Is the CCSD density matrix that of any state? The H₈²⁺ ladder at 2 Å, (6e, 8o)

The 8 protons form a 2 × 4 square grid, numbered row by row, with the spacing 2 Å. H is the Coulomb Hamiltonian of 6 electrons in the 8 natural orbitals of a ¹Ag CASSCF/cc-pVDZ solution. This finite model is defined by its integrals in double precision, and its lower bounds say nothing about the continuum.

Orbitals (D2h labels; main atomic weights):
1 (ag): σ; H2/H3/H6/H7 1s 67%, H1/H4/H5/H8 1s 33%
2 (b₁u): σ; H1/H4/H5/H8 1s 69%, H2/H3/H6/H7 1s 31%
3 (b₂u): σ; H2/H3/H6/H7 1s 78%, H1/H4/H5/H8 1s 21%
4 (ag): mixed; H1/H4/H5/H8 1s 67%, H2/H3/H6/H7 1s 33%
5 (b₃g): σ*; H2/H3/H6/H7 1s 82%, H1/H4/H5/H8 1s 17%
6 (b₁u): σ*; H2/H3/H6/H7 1s 69%, H1/H4/H5/H8 1s 31%
7 (b₂u): σ*; H1/H4/H5/H8 1s 78%, H2/H3/H6/H7 1s 21%
8 (b₃g): σ*; H1/H4/H5/H8 1s 83%, H2/H3/H6/H7 1s 17%

The determinant Φ with occupations |22200000⟩ lies at −2.8152 hartree. E is H's lowest singlet eigenvalue, in millihartree (mEh) from there, and −E will be called the correlation energy. Which positivity conditions do the CCSD moments break, and does that take the CCSD energy below E?

Energy bounds are rounded outwards (lower ones down, upper ones up), and the Hartree–Fock, MP2, CCSD and CCSD(T) energies towards E. The bounds' gaps, and the percentages that follow, come from the printed numbers.

⟨H⟩ is linear in the one- and two-electron density matrices (the moments), so its minimum under conditions that every state obeys is a lower bound, here certified in interval arithmetic. The minimizing moments are called the optimum. With annihilators a, occupations n = a†a and their total N, ⟨B†B⟩ ≥ 0 for any linear combination B of monomials aa (D), a†a† (Q) or a†a (G). For aaa (T1) or a†aa (T2), the three-electron terms cancel in ⟨B†B + BB†⟩ ≥ 0. The moments are spin-invariant, and obey the sum rules ⟨X(N − 6)⟩ = ⟨XS_z⟩ = 0 for X = 1 or a†a.

Full CI (312 ¹Ag functions) gives a state Ψ with the leading weights |22200000⟩ 0.485, |22002000⟩ 0.086, |20220000⟩ 0.059, |11210100⟩ 0.049, |12101100⟩ 0.039, |21110001⟩ 0.026. Another singlet lies only about 3.9 mEh higher, so an optimum may resemble a mixture of states more than Ψ. Ψ proves E ≤ −255.19 and is numerically exact, so a lower bound's gap to that is its own slack. MP2, CCSD (iterated from the CISD amplitudes) and CCSD(T) are floating-point values for the same H, on the restricted Hartree–Fock solution that Φ relaxes to. Its HOMO–LUMO gap is 0.19 hartree. In mEh from Φ, it lies at −0.61, MP2 at −151.34, CCSD at −243.57 and CCSD(T) at −252.36.

The CCSD moments are symmetrized matrix elements between its left (Λ) and right states. They obey the sum rules and give its energy, but since the two states differ, squares need not be positive. Like the optima, they are uncertified. In this selection, n with no arrow counts both spins, and S is an orbital's spin.
rounded mean of | Ψ | CCSD | DQG+T1+T2 | DQG
n₁ | 1.716 | 1.684 | 1.695 | 1.699
n₂ | 1.591 | 1.572 | 1.559 | 1.624
n₃ | 1.456 | 1.544 | 1.042 | 0.974
n₄ | 0.393 | 0.418 | 0.787 | 0.880
n₅ | 0.382 | 0.382 | 0.338 | 0.300
n₆ | 0.275 | 0.281 | 0.310 | 0.290
n₇ | 0.098 | 0.031 | 0.147 | 0.127
n₈ | 0.089 | 0.089 | 0.122 | 0.105
a†₅↑a†₅↓a₃↓a₃↑ | −0.276 | −0.287 | −0.100 | −0.097
a†₄↑a†₄↓a₂↓a₂↑ | −0.236 | −0.272 | −0.093 | −0.161
a†₆↑a†₆↓a₁↓a₁↑ | −0.133 | −0.206 | −0.085 | −0.156
S₁·S₃ | −0.061 | −0.067 | −0.052 | −0.063
S₁·S₂ | −0.051 | −0.068 | −0.048 | −0.071

An eigenvalue is the least value of a condition's mean square over B with coefficients of norm 1. For the CCSD moments:
condition | eigenvalue | its operator B
D | −0.038 | 0.54 a₅↓a₅↑ − 0.48 a₄↓a₄↑ + 0.30 a₇↓a₃↑ − 0.30 a₇↑a₃↓ + 0.29 a₃↓a₃↑ + …
Q | −0.025 | 0.65 a†₂↑a†₃↓ − 0.65 a†₂↓a†₃↑ − 0.22 a†₄↑a†₅↓ + 0.22 a†₄↓a†₅↑ − 0.13 a†₄↑a†₈↓ + …
G | −0.036 | 0.46 a†₂↑a₅↑ + 0.46 a†₂↓a₅↓ + 0.39 a†₃↑a₄↑ + 0.39 a†₃↓a₄↓ − 0.20 a†₄↑a₇↑ + …
T1 | −0.037 | 0.71 a₇↑a₃↓a₂↑ − 0.40 a₇↓a₃↑a₂↑ − 0.31 a₇↑a₃↑a₂↓ − 0.21 a₃↓a₃↑a₂↑ + 0.20 a₇↑a₅↑a₄↓ + …
T2 | −0.072 | 0.38 n₅↓a₃↑ + 0.34 n₅↑a₃↑ − 0.31 a†₃↓a₅↓a₅↑ + 0.24 n₄↑a₃↑ + 0.21 n₆↑a₃↑ + …

CCSD violates D, for example on orbitals 1 [σ] and 6 [σ*]. Take B₁ = a₁↓a₁↑ and B₂ = a₆↓a₆↑.
rounded mean of | Ψ | CCSD
B₁†B₁ = n₁↑n₁↓ | 0.770 | 0.732
B₂†B₂ = n₆↑n₆↓ | 0.053 | 0.043
B₁†B₂ = a†₁↑a†₁↓a₆↓a₆↑ | −0.133 | −0.206
In the last column the cross term's size exceeds the Cauchy–Schwarz limit √(0.732×0.043) = 0.177. For B = B₁ + 3B₂, ⟨B†B⟩ = 0.732 + 9×0.043 − 6×0.206 = −0.117, against 0.449 in Ψ.

CCSD violates Q, for example on orbitals 1 [σ] and 6 [σ*]. Take B₁ = a†₆↑a†₆↓ and B₂ = a†₁↑a†₁↓.
rounded mean of | Ψ | CCSD
B₁†B₁ = (1−n₆↑)(1−n₆↓) = 1 − n₆↑ − n₆↓ + n₆↑n₆↓ | 0.778 | 0.763
B₂†B₂ = (1−n₁↑)(1−n₁↓) = 1 − n₁↑ − n₁↓ + n₁↑n₁↓ | 0.054 | 0.048
B₁†B₂ = a₆↓a₆↑a†₁↑a†₁↓ = a†₁↑a†₁↓a₆↓a₆↑ | −0.133 | −0.206
In the last column the cross term's size exceeds the Cauchy–Schwarz limit √(0.763×0.048) = 0.191. For B = B₁ + 4B₂, ⟨B†B⟩ = 0.763 + 16×0.048 − 8×0.206 = −0.117, against 0.578 in Ψ.

CCSD violates G, for example on orbitals 2, 3 [σ], 4 [mixed] and 5 [σ*]. Take B₁ = a†₄↑a₃↑, B₂ = a†₄↓a₃↓ and B₃ = a†₂↑a₅↑.
rounded mean of | Ψ | CCSD
B₁†B₁ = n₃↑(1−n₄↑) = n₃↑ − n₃↑n₄↑ | 0.609 | 0.615
B₂†B₂ = n₃↓(1−n₄↓) = n₃↓ − n₃↓n₄↓ | 0.609 | 0.615
B₃†B₃ = (1−n₂↑)n₅↑ = n₅↑ − n₂↑n₅↑ | 0.056 | 0.036
B₁†B₂ = a†₃↑a₄↑a†₄↓a₃↓ = −a†₃↑a†₄↓a₄↑a₃↓ | 0.013 | 0.030
B₁†B₃ = a†₃↑a₄↑a†₂↑a₅↑ = −a†₂↑a†₃↑a₅↑a₄↑ | 0.070 | 0.085
B₂†B₃ = a†₃↓a₄↓a†₂↑a₅↑ = −a†₂↑a†₃↓a₅↑a₄↓ | 0.076 | 0.151
For B = B₁ + B₂ − 5B₃, the last column gives ⟨B†B⟩ = 0.615 + 0.615 + 25×0.036 + 2×0.030 − 10×0.085 − 10×0.151 = −0.170, against 1.184 in Ψ.

CCSD violates T1, for example on orbitals 1 [σ] and 6, 7 [σ*]. Take B₁ = a₇↑a₆↓a₆↑ and B₂ = a₇↑a₁↓a₁↑ (braces are anticommutators).
rounded mean of | Ψ | CCSD
{B₁†, B₁} = n₆↑n₆↓n₇↑ + (1−n₆↑)(1−n₆↓)(1−n₇↑) = 1 − n₆↑ − n₆↓ − n₇↑ + n₆↑n₆↓ + n₆↑n₇↑ + n₆↓n₇↑ | 0.749 | 0.748
{B₂†, B₂} = n₁↑n₁↓n₇↑ + (1−n₁↑)(1−n₁↓)(1−n₇↑) | 0.067 | 0.044
{B₁†, B₂} = [n₇↑ + (1−n₇↑)]a†₆↑a†₆↓a₁↓a₁↑ = a†₆↑a†₆↓a₁↓a₁↑ | −0.133 | −0.206
In the last column the cross term's size exceeds the Cauchy–Schwarz limit √(0.748×0.044) = 0.181. For B = B₁ + 3B₂, ⟨B†B + BB†⟩ = 0.748 + 9×0.044 − 6×0.206 = −0.092, against 0.554 in Ψ.

CCSD violates T2, for example on orbitals 2 [σ], 4 [mixed] and 5, 7 [σ*]. Take B₁ = a†₇↓a₂↓a₂↑, B₂ = a†₇↓a₅↓a₅↑ and B₃ = a†₇↓a₄↓a₄↑.
rounded mean of | Ψ | CCSD
{B₁†, B₁} = n₂↑n₂↓(1−n₇↓) + (1−n₂↑)(1−n₂↓)n₇↓ = n₇↓ + n₂↑n₂↓ − n₂↑n₇↓ − n₂↓n₇↓ | 0.693 | 0.673
{B₂†, B₂} = n₅↑n₅↓(1−n₇↓) + (1−n₅↑)(1−n₅↓)n₇↓ | 0.171 | 0.124
{B₃†, B₃} = n₄↑n₄↓(1−n₇↓) + (1−n₄↑)(1−n₄↓)n₇↓ | 0.130 | 0.109
{B₁†, B₂} = [(1−n₇↓) + n₇↓]a†₂↑a†₂↓a₅↓a₅↑ = a†₂↑a†₂↓a₅↓a₅↑ | −0.030 | −0.032
{B₁†, B₃} = [(1−n₇↓) + n₇↓]a†₂↑a†₂↓a₄↓a₄↑ = a†₂↑a†₂↓a₄↓a₄↑ | −0.236 | −0.272
{B₂†, B₃} = [(1−n₇↓) + n₇↓]a†₅↑a†₅↓a₄↓a₄↑ = a†₅↑a†₅↓a₄↓a₄↑ | 0.005 | 0.051
For B = B₁ − B₂ + 3B₃, the last column gives ⟨B†B + BB†⟩ = 0.673 + 0.124 + 9×0.109 + 2×0.032 − 6×0.272 − 6×0.051 = −0.096, against 0.648 in Ψ.

The lower bounds L are:
conditions | L | gap over −E | seconds
DQ | −984.71 | 286% | 0.05
DQG | −320.55 | 26% | 0.07
DQG+T1 | −296.94 | 16% | 0.2
DQG+T1+T2 | −275.70 | 8.0% | 1.0
Each comes with an identity ⟨H⟩ − L = a sum of squares, which holds for any moments that obey the sum rules. Split by condition, the certificates found give, in mEh:
certificate | moments | D | Q | G | T1 | T2 | rounding | ⟨H⟩ − L
DQ | Ψ | 697.53 | 31.98 | – | – | – | 0.01 | 729.52
DQ | CCSD | 708.88 | 32.26 | – | – | – | 0.00 | 741.14
DQG | Ψ | 15.71 | 2.81 | 46.83 | – | – | 0.01 | 65.36
DQG | CCSD | 22.52 | 1.98 | 52.47 | – | – | 0.01 | 76.98
DQG+T1 | Ψ | 5.09 | 0.00 | 13.37 | 23.27 | – | 0.02 | 41.75
DQG+T1 | CCSD | 7.94 | 0.00 | 13.71 | 31.72 | – | 0.00 | 53.37
DQG+T1+T2 | Ψ | 1.33 | 0.00 | 0.00 | 5.17 | 14.00 | 0.01 | 20.51
DQG+T1+T2 | CCSD | 2.69 | 0.00 | 0.00 | 4.10 | 25.34 | 0.00 | 32.13

CCSD is at least 11.62 mEh above E (about 4.6% of −E), although no state has its moments. CCSD(T) is at least 2.83 mEh above E (about 1.1% of −E). MP2 is at least 103.85 mEh above E (about 41% of −E).